A strict-correlation bound on the ground state of two electrons hopping on 8 sites of a Lieb lattice

A finite lattice model has two spin-polarized electrons, at most one per site. The sites are A (0,0), B (2,0), C (0,1), D (2,1), E (0,2), F (1,2), G (2,2), H (2,3):

  A   B
  C   D
  E F G
      H

The screened pair energy 200 exp(−r/2)/r is rounded to w = 121, 70, 37, 29, 17, 15, 9 at squared distances r² = 1, 2, 4, 5, 8, 9, 13. A trap 6r² around F gives the rounded site energies v = A 30, B 30, C 12, D 12, E 6, F 0, G 6, H 12. With n_i counting the particles on site i, the Hamiltonian is Ĥ = T + Σ v_i n_i + W, where W is the total repulsion and T hops with amplitude −t = −5 along the bonds AC, BD, CE, DG, EF, FG, GH. E₀ is its lowest eigenvalue.

Bounds are rounded outwards (lower ones down, upper ones up). Gaps come from the printed numbers.

The pair energies are
   B   C   D   E   F   G   H
A 37 121  29  37  29  17   9
B     29 121  17  29  37  15
C         37 121  70  29  17
D             29  70 121  37
E                121  37  29
F                    121  70
G                        121

Upper bounds. Without hopping, the best configuration (list of occupied sites) is CH, with repulsion 17 and site energy 24, so E₀ ≤ 41. A trial vector from diagonalizing 28 states gives E₀ ≤ 32.77, with ⟨n⟩ = A 0.09, B 0.004, C 0.64, D 0.05, E 0.26, F 0.01, G 0.36, H 0.58 (rounding makes them total 1.99). Gaps are relative to the 8.23 that hopping gains.

Lower bounds. For any potential u, Ĥ = (T + Σ (v_i + u_i) n_i) + (W − Σ u_i n_i). The first part describes free fermions, and is at least the sum of its lowest filled levels, which are rounded down here. The second is classical, and is at least its minimum over the 28 configurations.
1. Take u = 0. The filled levels sum to −5.45 + 1.96 = −3.49. The classical minimum is 9, at AH. So E₀ ≥ 5.51 (gap 331%).
2. Take u = −v, which leaves bare hopping. The filled levels sum to −9.95 − 7.44 = −17.39. The classical minimum is 17 + 24 = 41, at CH. So E₀ ≥ 23.61 (gap 111%).
3. Take the mean field of the trial occupations, Σ_{j≠i} w_ij ⟨n_j⟩, rounded and shifted: u = (45, 0, 10, 45, 59, 112, 52, 10). The filled levels sum to 20.96 + 21.29 = 42.25. The classical minimum is 29 − 157 = −128, at AF. So E₀ ≥ −85.75 (gap 1440%).
4. Maximize over u, which is Kohn–Sham theory with the strictly correlated functional, and round: u = (0, 0, 12, 14, 20, 34, 22, 10). The filled levels sum to 17.04 + 18.27 = 35.31. The classical minimum is 29 − 34 = −5, at AF (tied with AG, BF, CG, CH, DE and EG). So E₀ ≥ 30.31 (gap 30%).

Before u is rounded, mixtures of the free ground states and of the classical minima share one density, A 0.10, B 0.03, C 0.55, D 0.19, E 0.33, F 0.07, G 0.34, H 0.40 (uncertified; rounding makes them total 2.01). The determinant of the filled levels is itself a trial state, with energy at most 36.8. The gap of 2.46 has two sources: the trial vector lies 1.24 above step 4's sum of levels and 1.22 above its classical minimum. Eight of the vector's likeliest configurations are
configuration | repulsion W | Σu | W − Σu above its minimum | probability
CH | 17 | 22 | 0 | 0.402
CG | 29 | 34 | 0 | 0.219
EH | 29 | 30 | 4 | 0.122
EG | 37 | 42 | 0 | 0.103
AH | 9 | 10 | 4 | 0.052
AG | 17 | 22 | 0 | 0.038
DE | 29 | 34 | 0 | 0.034
CD | 37 | 26 | 16 | 0.016

Changing the hopping, with u optimized anew and each gap relative to that hopping's gain:
t | E₀ ≥, with u = 0 | E₀ ≥, best u | E₀ ≤ | gap
2 | 12.8 | 38.64 | 39.36 | 44%
5 | 5.5 | 30.31 | 32.77 | 30%
8 | −3.4 | 20.52 | 24.40 | 23%
20 | −42.5 | −20.54 | −13.40 | 13%
80 | −248.7 | −228.65 | −217.53 | 4.3%
200 | −665.2 | −645.46 | −633.10 | 1.8%